The dipole moment μ_z of thionyl fluoride from energy bounds alone

Thionyl fluoride, F₂OS, has the SMILES FS(F)=O, whose order numbers its heavy atoms. The conformer taken has these (x, y, z) in Å and their images under x → −x: F1 (1.16, −0.21, 0.74), S2 (0, 0.51, −0.10), O4 (0, −0.10, −1.39). Ĥ is the Coulomb Hamiltonian of 8 electrons (34 more are frozen) in 8 orbitals: 6a″² 13a′² 7a″² 14a′² of Hartree–Fock (RHF) in cc-pVDZ, and the span of their 4 most occupied MP2 natural virtuals. Its rounded integrals define a finite-basis problem, not the continuum one. Energies are in mEh, with totals counted from E(RHF) = −671.196 Eh. The Fock levels are 6a″ −672, 13a′ −602 (51% on O4), 7a″ −551 (77% on O4), 14a′ −494 (50% on O4), 15a′ 400 (62% on S2), 8a″ 413, 16a′ 551 (54% on S2) and 17a′ 1091. Percentages are uncertified weights of orbitals on atoms and, below, of vectors in excitations i → a of the RHF determinant (only the largest are listed).

ψ is the lowest of 900 ¹A′ states (in Cs), and A is the dipole moment μ_z, Σqz over all charges q, about the centre of nuclear charge (in D). Operators are projected on these states. Enclose ⟨A⟩ in ψ from the concavity of the lowest energy of Ĥ + λA, using a sharp floor under the second level and these trial states, found anew at each λ in fixed orbitals: configuration interaction truncated by excitation rank. Bounds are rounded outwards. Widths are taken from the printed bounds; other table entries, intermediate steps and diagnostics use unrounded values.

As exceptions, the worked example's bounds on ⟨A⟩, its δ, each λ* and ratios quoted in the text come from the printed numbers. The Ritz bound U is rounded up, and Temple's L down.

Shell by shell, RHF gives −12.336 (frozen electrons) − 2×3.349 (6a″) + 2×2.963 (13a′) + 2×4.606 (7a″) + 2×2.313 (14a′) ≈ 0.73. A's spectrum lies between A₋ = −22.3 and A₊ = 26.4. With ψ as a trial state, the lowest ¹A′ level of Ĥ + λ(A − 0.7) obeys E₀(λ) ≤ E₀(0) + λ(⟨A⟩ − 0.7). So ⟨A⟩ is enclosed by a Ritz bound U ≥ E₀(0) and Temple's L = E − σ²/(β − E) ≤ E₀(±λ), where E and σ are a trial state's mean energy and spread. β is the second level (at λ = 0, 65% 14a′ → 15a′) rounded down, and is proved by an untimed Cholesky factorization after lifting the lowest state. λ is in mEh per D.

CISDT (289 functions) has U = −69.3. At λ = 20, L = −78.57 − 87.103²/(438 + 78.57) ≈ −93.3, so ⟨A⟩ ≥ 0.7 + (−93.3 + 69.3)/20 ≈ −0.5. At λ = −20, L = −76.92 − 84.513²/(498 + 76.92) ≈ −89.4, so ⟨A⟩ ≤ 0.7 + (−69.3 + 89.4)/20 ≈ 1.8.
λ | E | σ | β | L | ⟨A⟩
−100 | −260.8 | 59.0 | 51 | −272.0 | ≤ 2.8
−50 | −117.9 | 69.2 | 415 | −126.9 | ≤ 1.9
−20 | −76.9 | 84.5 | 498 | −89.4 | ≤ 1.8
−10 | −71.1 | 87.5 | 492 | −84.8 | ≤ 2.3
−5 | −69.7 | 88.4 | 487 | −83.8 | ≤ 3.6
0 | −69.4 | 89.0 | 480 | −83.8 | –
5 | −70.1 | 89.1 | 472 | −84.8 | ≥ −2.4
10 | −71.8 | 88.8 | 462 | −86.7 | ≥ −1.1
20 | −78.6 | 87.1 | 438 | −93.3 | ≥ −0.5
50 | −126.2 | 73.5 | 333 | −138.0 | ≥ −0.7
100 | −310.2 | 60.2 | 77 | −319.6 | ≥ −1.9

Summed over excited states, the uncertified curvature −E₀″(0) is χ = 2×1.13²/552 (65% 14a′ → 15a′) + 2×0.844²/633 (47% 14a′ → 16a′) + 2×0.790²/679 (34% 7a″ → 8a″) + 2×3.49²/907 (47% 13a′ → 16a′) + … ≈ 0.0410. If the uncertainty δ = U − L(0) = 14.5 and χ stayed constant, ±λ would give a width of 2δ/λ + χλ, which is least, 2.2, at λ* = √(29.0/0.0410) ≈ 27. Of the actual 2.3, rounding aside, about 52% comes from the errors of L, 37% from curvature and the rest from the error of U. Upper bounds E cannot replace L: doing so at λ = ±0.2 would claim [0.6622, 0.6706], and miss the true 0.6597.

For each trial space, trying round λ in a range set by λ*, the excitation gap and A's spread, and with the width in units of 0.0712, the distance from RHF's 0.7309 to the uncertified true 0.6597:
trial | dimension | ms each | δ | λ* | best λ tried | lower | upper | width
RHF | 1 | <0.1 | 300 | 120 | ±50 | −12 | 11 | 320
CISD | 81 | 0.7 | 17 | 29 | ±20 | −0.9 | 2.1 | 42
CISDT | 289 | 4 | 14 | 27 | ±20 | −0.5 | 1.8 | 32
CISDTQ | 611 | 23 | 0.29 | 3.8 | ±5 | 0.49 | 0.83 | 4.8
CISDTQ5 | 819 | 64 | 0.16 | 2.8 | ±2 | 0.53 | 0.79 | 3.7
CISDTQ56 | 891 | 76 | 0.00066 | 0.18 | ±0.2 | 0.652 | 0.668 | 0.22

From CISDT to CISDTQ56, δ shrinks 21000-fold and the width 140-fold. The RHF value, 0.7309, is first excluded by CISDTQ56, and that proves that correlation in this space lowers ⟨A⟩ by 0.062 to 0.079 D. ⟨A⟩ is positive, as CISDTQ is the first to prove. Of the uncertified shift, −0.0712, changes of occupation (chiefly 13a′ −0.017, 7a″ −0.031, 14a′ −0.022, 15a′ +0.023 and 8a″ +0.032) supply −0.0612. The other −0.0100 is off-diagonal, A_pq times the density matrix, with its largest terms from 7a″–8a″ (2×1.99×(−0.0199) ≈ −0.079), 13a′–16a′ (2×1.76×0.0186 ≈ 0.065) and 15a′–17a′ (2×3.16×0.00716 ≈ 0.045).